Contact forces on a line: energy bounds for AABB and AAABB with masses 6 : 1

Particles on a continuous line, at zero total momentum, have H = Σpᵢ²/2mᵢ − Σgᵢⱼ δ(xᵢ − xⱼ), with ħ = 1, masses m_A = 6 and m_B = 1, and couplings g_AA = 1, g_AB = 1 and g_BB = 0. Like particles are bosons. Bound the bottom E of the spectrum of AABB and AAABB, and test its stability.

Bounds given as decimals are rounded outwards (lower ones down, upper ones up), and decimal values of ε down. Percentages come from the printed numbers.

Pairs. If the kinetic energy is shared out as Σaᵢⱼpᵢⱼ², with pᵢⱼ conjugate to xᵢ − xⱼ, each attractive pair contributes at least −g²/4a. With μ the reduced mass, the naive a = 1/[2μ(N − 1)], for N particles, drops the pairs' overall motion, and Hall and Post's a = (mᵢ + mⱼ)/(2μΣm) does not. Their optimized version also mixes spectators' momenta into each pᵢⱼ (particles are numbered alphabetically). Percentages are gaps to the best upper bound, relative to its size.
For AABB, the attractive pairs AA and AB get a = (1/18, 7/36) and E ≥ −9/2 + 4 × (−9/7) = −135/14 (115%), or a = (1/7, 7/24) and E ≥ −7/4 + 4 × (−6/7) = −145/28 (15%). With p₁₂ = (p₁ − p₂)/2 and p₁₃ = (p₁ − p₃)/2 + (147/386)p₂ + (78/193)p₄, the shares can be a = (0.14929, 0.30575), rounded down, and E ≥ −4.946 (10%).
For AAABB, the attractive pairs AA and AB get a = (1/24, 7/48) and E ≥ 3 × (−6) + 6 × (−12/7) = −198/7 (129%), or a = (1/10, 49/240) and E ≥ 3 × (−5/2) + 6 × (−60/49) = −1455/98 (20%). With p₁₂ = (p₁ − p₂)/2 and p₁₄ = (p₁ − p₄)/2 + (25/66)(p₂ + p₃) + (13/33)p₅, the shares can be a = (0.10297, 0.20761), rounded down, and E ≥ −14.51 (17%).

Orderings. Cut space into the orderings of the particles, and split each contact's g into shares y and y′ for the two orderings that meet there. In one ordering, give the particles numbers u that step up by y from left to right. Completing the squares |∂ᵢΨ + 2mᵢuᵢΨ|², with Σmu shifted to 0, absorbs those shares and leaves the energy ε = −2[Σmu² − (Σmu)²/Σm], so E ≥ min ε. One choice is y = g/2. Another is Barta's, 2mᵢuᵢ = −∂ᵢ ln ψ for ψ = exp(−Σκᵢⱼ|xᵢ − xⱼ|) with κ = μg, and then ε is ψ's local energy. Mirror images are counted together.
For AABB, κ = 3 (AA), 6/7 (AB) and 0 (BB).
ordering | ε for y = g/2 | 2mu from ψ | its ε
AABB | −24/7 | −33/7, 9/7, 12/7, 12/7 | −69/14
ABAB | −55/7 | −33/7, 0, 3, 12/7 | −57/14
ABBA | −6 | −33/7, 0, 0, 33/7 | −363/98
BAAB | −15/4 | −12/7, −3, 3, 12/7 | −435/98
Halving is limited by ABAB, where u = (0, 1/2, 1, 3/2) and E ≥ −2[17/2 − 8²/14] = −55/7 (75%). Barta's choice is limited by AABB, and gives E ≥ −69/14 (9.8%).
For AAABB, κ = 3 (AA), 6/7 (AB) and 0 (BB).
ordering | ε for y = g/2 | 2mu from ψ | its ε
AAABB | −48/5 | −54/7, −12/7, 30/7, 18/7, 18/7 | −654/49
AABAB | −35/2 | −54/7, −12/7, 6/7, 6, 18/7 | −582/49
AABBA | −72/5 | −54/7, −12/7, 6/7, 6/7, 54/7 | −534/49
ABAAB | −135/8 | −54/7, −6/7, 0, 6, 18/7 | −570/49
ABABA | −25 | −54/7, −6/7, 0, 6/7, 54/7 | −522/49
BAAAB | −10 | −18/7, −6, 0, 6, 18/7 | −618/49
Halving is limited by ABABA, where u = (0, 1/2, 1, 3/2, 2) and E ≥ −2[65/2 − 20²/20] = −25 (102%). Barta's choice is limited by AAABB, and gives E ≥ −654/49 (7.9%).

Best shares. Maximizing min ε, with y + y′ ≥ g at each contact, is a convex problem, whose solution is rounded here. The last column compares its multipliers with the orderings' probabilities in the best one-term trial state, each rounded so that they add up to 1. For AABB:
ordering | y | ε | probability
AABB | 0.5, 0.685, 0 | −4.498 | 0.378 / 0.360
ABAB | 0.385, 0.315, 0.567 | −4.495 | 0.238 / 0.247
ABBA | 0.433, 0, 0.433 | −4.500 | 0.039 / 0.044
BAAB | 0.615, 0.5, 0.615 | −4.493 | 0.345 / 0.349
So E ≥ −4.500, and with six decimals in y, E ≥ −4.4953 (0.14%, 0.06 s).
For AAABB:
ordering | y | ε | probability
AAABB | 0.5, 0.5, 0.832, 0 | −12.39 | 0.305 / 0.292
AABAB | 0.5, 0.532, 0.168, 0.7 | −12.39 | 0.163 / 0.165
AABBA | 0.5, 0.577, 0, 0.3 | −12.40 | 0.048 / 0.053
ABAAB | 0.237, 0.468, 0.5, 0.726 | −12.39 | 0.175 / 0.180
ABABA | 0.274, 0.423, 0.423, 0.274 | −12.38 | 0.026 / 0.029
BAAAB | 0.763, 0.5, 0.5, 0.763 | −12.39 | 0.283 / 0.281
So E ≥ −12.40, and with six decimals in y, E ≥ −12.385 (0.11%, 0.04 s).

Upper bounds. The state exp(−Σ c × gap between neighbours) is continuous if each rate c depends only on the two groups that the gap separates, and an ordering then has weight Π1/c, as does its mirror image.
For AABB, ψ has c = 33/7 (A|ABB), 12/7 (B|AAB), 24/7 (AA|BB) and 33/7 (AB|AB), and the weighted mean of its ε gives E ≤ −4.482. Rates (4.8, 1.7, 3.3, 4.8) give −4.4868, and a sum of six such terms gives −4.4892 (0.7 s).
For AAABB, ψ has c = 54/7 (A|AABB), 18/7 (B|AAAB), 66/7 (AA|ABB), 60/7 (AB|AAB) and 36/7 (BB|AAA), and the weighted mean of its ε gives E ≤ −12.35. Rates (7.8, 2.5, 9.5, 8.7, 4.9) give −12.368, and a sum of six such terms gives −12.372 (1.5 s).

Result. The same method bounds the fragments, whose energies are the break-up thresholds. For AABB, −4.4953 ≤ E ≤ −4.4892. The thresholds obey E(AAB) ≥ −2.9863, E(BB) + E(AA) ≥ −1.5000, E(ABB) ≥ −0.8616 and E(AB) + E(AB) ≥ −0.8572, so AABB is stable by at least 1.5. For AAABB, −12.385 ≤ E ≤ −12.372. The thresholds obey E(AAAB) ≥ −9.171, E(AAA) + E(BB) ≥ −6.000, E(AABB) ≥ −4.496 and E(AAB) + E(AB) ≥ −3.415, and the rest are no lower than the last, so AAABB is stable by at least 3.2.